Ground-state phase diagram of the hard-core lattice gas on the stuffed honeycomb lattice

The infinite stuffed honeycomb lattice consists of the integer points (x, y), of type A where x − y is divisible by 3 and B elsewhere, with metric R² = x² + xy + y². Each site has an occupation n = 0 or 1, and H = Σ V nᵢnⱼ − Σ μ nᵢ, counting each pair once, with couplings labelled by symmetry class. No two particles may form a pair of class 1, 1′, 2 or 2′.

class | R² | example | pairs per site
1 | 1 | (0,0) to (1,0), A–B | 2
1′ | 1 | (1,0) to (0,1), B–B | 1
2 | 3 | (2,0) to (0,1), B–B | 2
2′ | 3 | (0,0) to (1,1), A–A | 1
3 | 4 | (0,0) to (2,0), A–B | 2
3′ | 4 | (−1,0) to (1,0), B–B | 1

Bound the ground-state energy per site, E₀, for all real V₃, V₃′, μ_A and μ_B.

With spatial averages θ = ⟨n⟩ and P = ⟨nᵢnⱼ⟩, the energy per site is E = −(1/3)μ_A θ_A − (2/3)μ_B θ_B + 2V₃P₃ + V₃′P₃′. An inequality that holds in every state of a small cluster can be averaged over all the cluster's symmetry images. That makes it a linear constraint on these moments in any configuration, periodic or not. Below, a, b, c, … are the values on a cluster's sites, in order, and brackets give the classes of their pairs.

On the pair a (0,0), b (2,0) [types AB; in class 3], L₁ = ⟨b(1−a)⟩ = θ_B − P₃ ≥ 0.
On (−1,0), (1,0) [types BB; in class 3′], L₂ = ⟨a(1−b)⟩ = θ_B − P₃′ ≥ 0.
On the sites of L₁, L₃ = ⟨a(1−b)⟩ = θ_A − P₃ ≥ 0.
On the equilateral triangle a (0,0), b (2,0), c (0,2) [types ABB; ab, ac in class 3; bc in 3′], the integer N = b+c−a has ⟨N⟩ = −θ_A + 2θ_B and ⟨N²⟩ = θ_A + 2θ_B − 4P₃ + 2P₃′, so N(N−1) ≥ 0 gives L₄ = θ_A − 2P₃ + P₃′ ≥ 0.
On the centred hexagon a (1,−1), b (2,−1), c (0,0), d (1,0), e (2,0), f (0,1), g (1,1) [types BAABBBA; ab, ac, ad, ae, af, bc, bd, be, bg, cd, cf, cg, de, df, dg, ef, eg, fg excluded; ag, bf, ce in 3], N = a+b+c+d+e+f+g has ⟨N⟩ = 3θ_A + 4θ_B and ⟨N²⟩ = 3θ_A + 4θ_B + 6P₃, so (N−1)(N−2) ≥ 0 gives L₅ = 1 − 3θ_A − 4θ_B + 3P₃ ≥ 0.
On the centred hexagon a (1,0), b (2,0), c (0,1), d (1,1), e (2,1), f (0,2), g (1,2) [types BBBABBB; ab, ac, ad, ae, af, bc, bd, be, bg, cd, cf, cg, de, df, dg, ef, eg, fg excluded; ag, bf, ce in 3′], N = a+b+c+d+e+f+g has ⟨N⟩ = θ_A + 6θ_B and ⟨N²⟩ = θ_A + 6θ_B + 6P₃′, so (N−1)(N−2) ≥ 0 gives L₆ = 1 − θ_A − 6θ_B + 3P₃′ ≥ 0.
On a (2,−1), b (0,0), c (1,0), d (2,0), e (0,1), f (1,1), g (2,1), k (0,2), l (1,2) [types AABBBABBB], add these lines, whose means follow the arrows:
  −(a + b + f) → −3θ_A
  g + k − (c + d + e + l) → −2θ_B
  ae + bd − (ag + bk) → 0, in class 3
  cl → P₃′
  al + bl − (ak + bg) → 0, in a further class 4, with R² = 7
Over 23 allowed states the least sum is −1, so L₇ = 1 − 3θ_A − 2θ_B + P₃′ ≥ 0.

These, with the obvious P₃ ≥ 0 and P₃′ ≥ 0, enclose a polytope with 9 vertices. As E is linear, its least value at a vertex bounds E₀ from below.

vertex | k with Lₖ = 0 | θ_A | θ_B | P₃ | P₃′ | E
I | 1, 2, 3, 4 | 0 | 0 | 0 | 0 | 0
II | 1, 2, 5, 7 | 1/3 | 0 | 0 | 0 | −μ_A/9
III | 3, 4, 6 | 0 | 1/6 | 0 | 0 | −μ_B/9
IV | 1, 2, 3, 4, 5, 6, 7 | 1/4 | 1/4 | 1/4 | 1/4 | (6V₃ + 3V₃′ − μ_A − 2μ_B)/12
V | 1, 4, 6, 7 | 1/4 | 1/8 | 1/8 | 0 | (3V₃ − μ_A − μ_B)/12
VI | 5, 6, 7 | 1/4 | 1/8 | 1/12 | 0 | (2V₃ − μ_A − μ_B)/12
VII | 2, 3, 5 | 0 | 1/4 | 0 | 1/4 | (3V₃′ − 2μ_B)/12
VIII | 3, 5, 6 | 0 | 1/4 | 0 | 1/6 | (V₃′ − μ_B)/6
IX | 5, 6 | 1/7 | 1/7 | 0 | 0 | (−μ_A − 2μ_B)/21

Periodic structures realize these:
I: the empty lattice.
II: particles only at (0,0), with periods (3,0), (0,3) (9-site √3×√3 cell).
III: particles only at (1,0), with periods (3,0), (0,3) (9-site √3×√3 cell).
IV: particles only at (0,0), (2,0), (0,2), with periods (2,2), (−2,4) (12-site 2×2 cell).
V: particles only at (0,0), (0,2), with periods (2,2), (−2,4) (12-site 2×2 cell).
VI: particles only where 4x − y ≡ 0, 10 mod 12 (12-site cell).
VII: particles only at (0,1), (2,1), with periods (2,2), (−2,4) (12-site 2×2 cell).
VIII: particles only where 4x − y ≡ 1, 11 mod 12 (12-site cell).
IX: particles only where x − 2y ≡ 0 mod 7 (21-site √7×√7 cell).

As all 9 are realized, the bound is always exact. A realized vertex is a ground state wherever no adjacent vertex (in brackets) is lower, for example:
VII: 2μ_B ≥ 3V₃′ (I), 6μ_B ≥ 9V₃′ + 4μ_A (II), 6V₃ ≥ μ_A (IV), V₃′ ≤ 0 (VIII).
VIII: μ_B ≥ 3V₃′ (III), 6V₃ + V₃′ ≥ μ_A (IV), V₃′ ≥ 0 (VII), 3μ_B ≥ 7V₃′ + 2μ_A (IX).
IX: 3μ_B ≥ 2μ_A (II), 3μ_A ≥ μ_B (III), 14V₃ + μ_B ≥ 3μ_A (VI), 7V₃′ + 2μ_A ≥ 3μ_B (VIII).

The last table starts from the box in which each moment has its own range, and admits the Lₖ by cluster size. It counts the region's vertices and those that a structure realizes. The searches whose results were kept took 0.1 s, with candidate clusters and inequalities already listed.

inequalities | vertices | realized | relative volume
none | 16 | 1 | 3400
up to 2 sites | 8 | 1 | 707
up to 3 sites | 9 | 1 | 601
up to 7 sites | 9 | 8 | 1.01
up to 9 sites | 9 | 9 | 1.00